Ring puckering of cyclopent-4-ene-1,3-dione

Let x measure the puckering of the five-membered ring in cyclopent-4-ene-1,3-dione (SMILES O=C1C=CC(=O)C1), as mass-weighted distance from planarity along a relaxed path, in units of 1.6 √u Å. In cm⁻¹, on the whole line,

H = −6.59 d²/dx² + V, V = 322.7x² + 25.2x⁴.

V was fitted to MP2/def2-TZVP energies for |x| ≤ 1.3 (rms error under 0.5 cm⁻¹); the rounded numbers define H. Bound the lowest even and odd levels, E₀ and E₁, and their difference δ. All claims are about this model, not about experiment.

Bounds, including derived ones and any figure marked "at most", are rounded outwards (lower ones down, upper ones up). Widths, ratios and the percentage come from the printed numbers.

V has a single minimum, at x = 0, with harmonic quantum 92.23. A tangent to V as a function of x² is an oscillator that lies under it:

V ≈ −0.1235 + 326.228x² + 25.2(x² − 0.07)².

Dropping the last term gives E₀ ≥ 46.242, from −0.1235 + √(6.59·326.228). That falls short of the best upper bound below by 0.54% of the zero-point energy, 46.49. The tangent at x² = 0.2 gives E₁ ≥ 139.481, from −1.0080 + 3√(6.59·332.78).

Bazley and Fox keep part of what was dropped: R² ≥ RPR for any projector P. For that take

V = −16.94448 + 364.028x² + 25.2(x² − 0.82)².

Its oscillator has states |n⟩ at −16.94448 + 48.9790(2n + 1), and R = x² − 0.82 has ⟨n|R|n⟩ = 0.06727(2n + 1) − 0.82 and ⟨n + 2|R|n⟩ = 0.06727√((n + 1)(n + 2)). The rest of V is 25.2R². With P on the first N states of a given parity, only finitely many levels move. For N = 1, R|0⟩ = −0.7527|0⟩ + 0.09514|2⟩, so the even block is

[46.3128, −1.8047; −1.8047, 228.1787],

with lowest eigenvalue at least 46.294; the first unmoved even level is 423.9. The smaller of the two bounds E₀, and is already above the tangent bound. Upper ends in the table are Ritz values in the same N + 1 states.

N | E₀ | E₁ | δ | width/final δ | time
1 | [46.29, 46.50] | [139.58, 140.23] | [93.08, 93.94] | 0.0092 | 8 ms
2 | [46.49334, 46.49375] | [140.2180, 140.2192] | [93.7242, 93.7259] | 1.8×10⁻⁵ | 7 ms
3 | [46.4937329, 46.4937389] | [140.219143, 140.219190] | [93.725404, 93.725458] | 5.8×10⁻⁷ | 8 ms
4 | [46.493738780, 46.493738802] | [140.219188911, 140.219188989] | [93.725450, 93.725451] | 1.1×10⁻⁸ | 9 ms

The two brackets separate at N = 1. At N = 2 the lower bound on E₀ is off by at most 0.00040 and the upper one by at most 1.2×10⁻⁵. The last row also gives E₂ in [235.38952, 235.38973] and E₃ in [331.94618, 331.94678]. So the fundamental of cyclopent-4-ene-1,3-dione is 1.016 times the harmonic one, and the next spacing, in [95.17033, 95.17055], is provably larger than δ.

With the same V and other masses, and R chosen afresh for each:

change | kinetic coefficient | N | E₀ | δ | lower end/93.725450
D for H throughout | 5.47 | 4 | [42.3288, 42.3289] | [85.272, 85.273] | 0.910
T for H throughout | 4.77 | 4 | [39.5085, 39.5086] | [79.554, 79.555] | 0.849

Gaps and ratios use the printed bounds unless stated. Intermediate decimals and uncertified values are each rounded from full precision. The final bounds are the row N = 4, and the worked block is the row N = 1.